Handy–Bessis bounds for the potential 3/r⁶ − 10/r³ − 2r + 2r² (three dimensions, ℓ = 0)

A particle in three dimensions has H = ½p² + V(r), with V = 3/r⁶ − 10/r³ − 2r + 2r² and ħ = m = 1. Its angular momentum is ℓ = 0. Bound the lowest level of this sector, E₀.

Bounds, including derived ones, are rounded outwards (lower ones down, upper ones up). Widths and widening factors come from the printed numbers.

The reduced radial function u obeys −0.5u″ + Uu = Eu, with U = V, and vanishes at the origin faster than any power. The lowest state has no node, so μₜ = ∫rᵗu dr are the moments of a positive measure. For a test function h, (H − E)h = R with
  R = −0.5h″ + (2r² − 2r − 10r⁻³ + 3r⁻⁶ − E)h.
At E = E₀, ∫Ru dr = 0. Taking h = rᵗ for any integer t gives
  2μₜ₊₂ − 2μₜ₊₁ − Eμₜ − 0.5t(t − 1)μₜ₋₂ − 10μₜ₋₃ + 3μₜ₋₆ = 0
With μ₀ = 1, in terms of E, μ₁, μ₋₁, μ₂, μ₋₂, μ₃, μ₋₃ and μ₋₄,
  μ₋₆ = (E + 2μ₁ − 2μ₂ + 10μ₋₃)/3
  μ₋₇ = (2 − 2μ₁ + Eμ₋₁ + μ₋₃ + 10μ₋₄)/3
  μ₋₅ = (Eμ₁ + 2μ₂ + 10μ₋₂ − 2μ₃)/3
  μ₋₈ = (−6 + 10Eμ₁ + 6μ₋₁ + 20μ₂ + 100μ₋₂ + 3Eμ₋₂ − 20μ₃ + 9μ₋₄)/9

Their Hankel matrix must be positive, also when weighted by r. Where that fails, some h has R > 0, which the integral above forbids at E₀. At E = −6,
  h = r³ − 4r² + 5.4r − 2.5 + 0.4r⁻¹
  h″ = 6r − 8 + 0.8r⁻³
  R = 2r⁵ − 10r⁴ + 24.8r³ − 39.8r² + 35.2r − 21.8 + 42.4r⁻¹ − 54r⁻² + 27.6r⁻³ − 16r⁻⁴ + 16.2r⁻⁵ − 7.5r⁻⁶ + 1.2r⁻⁷
R is positive for r > 0, with minimum 0.061 at r ≈ 0.860. As h > 0 too, the local energy E + R/h exceeds E, and E₀ > −6 (Barta).
At E = −3.3,
  h = r⁵ − 10r⁴ + 40r³ − 81.3r² + 88.3r − 49.764 + 14.01r⁻¹ − 1.8r⁻² + 0.1r⁻³
  h″ = 20r³ − 120r² + 240r − 162.6 + 28.02r⁻³ − 10.8r⁻⁴ + 1.2r⁻⁵
  R = 2r⁷ − 22r⁶ + 103.3r⁵ − 275.6r⁴ + 461.2r³ − 494.418r² + 398.938r − 514.5412 + 866.033r⁻¹ − 919.14r⁻² + 603.96r⁻³ − 378.6r⁻⁴ + 282.3r⁻⁵ − 150.292r⁻⁶ + 42.03r⁻⁷ − 5.4r⁻⁸ + 0.3r⁻⁹
R is positive for r > 0, with minimum 0.0079 at r ≈ 0.914. Also h > 0, so E₀ > −3.3.
At E = 0,
  h = r⁴ − 8r³ + 24.4r² − 35r + 24.18 − 7.9r⁻¹ + r⁻²
  h″ = 12r² − 48r + 48.8 − 15.8r⁻³ + 6r⁻⁴
  R = 2r⁶ − 18r⁵ + 64.8r⁴ − 118.8r³ + 112.36r² − 50.16r + 73.4 − 246r⁻¹ + 353r⁻² − 257.9r⁻³ + 149.2r⁻⁴ − 115r⁻⁵ + 72.54r⁻⁶ − 23.7r⁻⁷ + 3r⁻⁸
R is positive for r > 0, with minimum 0.043 at r ≈ 1.43. Here h changes sign at r ≈ 0.570 and 1.81. Kept only where h < 0, so that hR < 0, the test function is a trial state of energy below E, so E₀ < 0.
At E = −1.4,
  h = r⁵ + 1000r⁴ − 6000r³ + 10400r² + 3300r − 27170 + 27010r⁻¹ − 10600r⁻² + 1500r⁻³
  h″ = 20r³ + 12000r² − 36000r + 20800 + 54020r⁻³ − 63600r⁻⁴ + 18000r⁻⁵
  R = 2r⁷ + 1998r⁶ − 13998.6r⁵ + 34200r⁴ − 22610r³ − 52390r² + 120980r − 63658 − 41983r⁻¹ − 47840r⁻² + 228790r⁻³ − 207100r⁻⁴ + 106900r⁻⁵ − 96510r⁻⁶ + 81030r⁻⁷ − 31800r⁻⁸ + 4500r⁻⁹
R is positive for r > 0, with minimum 14 at r ≈ 1.34. Here h changes sign at r ≈ 0.516 and 1.83, so E₀ < −1.4.
The table has the best bounds found as more moments are used, each with an exactly checked h. Diagonalization guides the search for E. The interval's width is relative to the first excitation energy in this sector, E₁ − E₀ ≈ 6.24.

moments | matrix size | E₀ | width | seconds
r⁻⁵ to r³ | 5 | ≥ −8.7 | — | 0.02
r⁻⁶ to r⁴ | 6 | ≥ −8.7 | — | 0.02
r⁻⁷ to r⁵ | 7 | ≥ −4.7 | — | 0.03
r⁻⁸ to r⁶ | 8 | [−4.0, −0.8] | 0.51 | 0.04
r⁻⁹ to r⁷ | 9 | [−3.1, −1.7] | 0.22 | 0.04
r⁻¹¹ to r⁹ | 11 | [−2.56, −2.446] | 0.018 | 0.07
r⁻¹³ to r¹¹ | 13 | [−2.4733, −2.4663] | 0.0011 | 0.1
r⁻¹⁵ to r¹³ | 15 | [−2.46879, −2.46804] | 1.2×10⁻⁴ | 0.2
r⁻¹⁷ to r¹⁵ | 17 | [−2.468535, −2.468494] | 6.6×10⁻⁶ | 0.3
r⁻²¹ to r¹⁹ | 21 | [−2.46852575, −2.46852551] | 3.8×10⁻⁸ | 0.5

With moments from r⁻¹¹ to r⁹: leaving out the matrix weighted by r widens the interval to [−2.60, −2.22], by a factor of 3.3.

Let E* be the lowest level for ℓ = 1. With test functions h,
  R = −0.5h″ + (2r² − 2r + r⁻² − 10r⁻³ + 3r⁻⁶ − E)h
  2μₜ₊₂ − 2μₜ₊₁ − Eμₜ − 0.5(t + 1)(t − 2)μₜ₋₂ − 10μₜ₋₃ + 3μₜ₋₆ = 0
  μ₋₆ = (E + 2μ₁ − 2μ₂ − μ₋₂ + 10μ₋₃)/3
  μ₋₇ = (2 − 2μ₁ + Eμ₋₁ + 10μ₋₄)/3
  μ₋₅ = (Eμ₁ − μ₋₁ + 2μ₂ + 10μ₋₂ − 2μ₃)/3
At E = −3.5,
  h = r⁴ + 200r³ − 800r² + 900r + 10 − 334r⁻¹ + 100r⁻²
  h″ = 12r² + 1200r − 1600 − 668r⁻³ + 600r⁻⁴
  R = 2r⁶ + 398r⁵ − 1996.5r⁴ + 4100r³ − 4585r² + 2052r − 1097 + 7531r⁻¹ − 8637r⁻² + 500r⁻³ + 740r⁻⁴ + 1700r⁻⁵ + 30r⁻⁶ − 1002r⁻⁷ + 300r⁻⁸
R is positive for r > 0, with minimum 6.4 at r ≈ 0.887. Also h > 0, so E* > −3.5.
At E = 0.4,
  h = r⁴ − 8r³ + 24.4r² − 35r + 24.18 − 7.9r⁻¹ + r⁻²
  h″ = 12r² − 48r + 48.8 − 15.8r⁻³ + 6r⁻⁴
  R = 2r⁶ − 18r⁵ + 64.4r⁴ − 115.6r³ + 103.6r² − 44.16r + 88.128 − 277.84r⁻¹ + 376.78r⁻² − 265.8r⁻³ + 150.2r⁻⁴ − 115r⁻⁵ + 72.54r⁻⁶ − 23.7r⁻⁷ + 3r⁻⁸
R is positive for r > 0, with minimum 0.020 at r ≈ 1.40. Here h changes sign at r ≈ 0.570 and 1.81, so E* < 0.4.
Moments from r⁻²¹ to r¹⁹ put E* in [−1.54146417, −1.54146397], and E* − E₀ in [0.92706134, 0.92706178].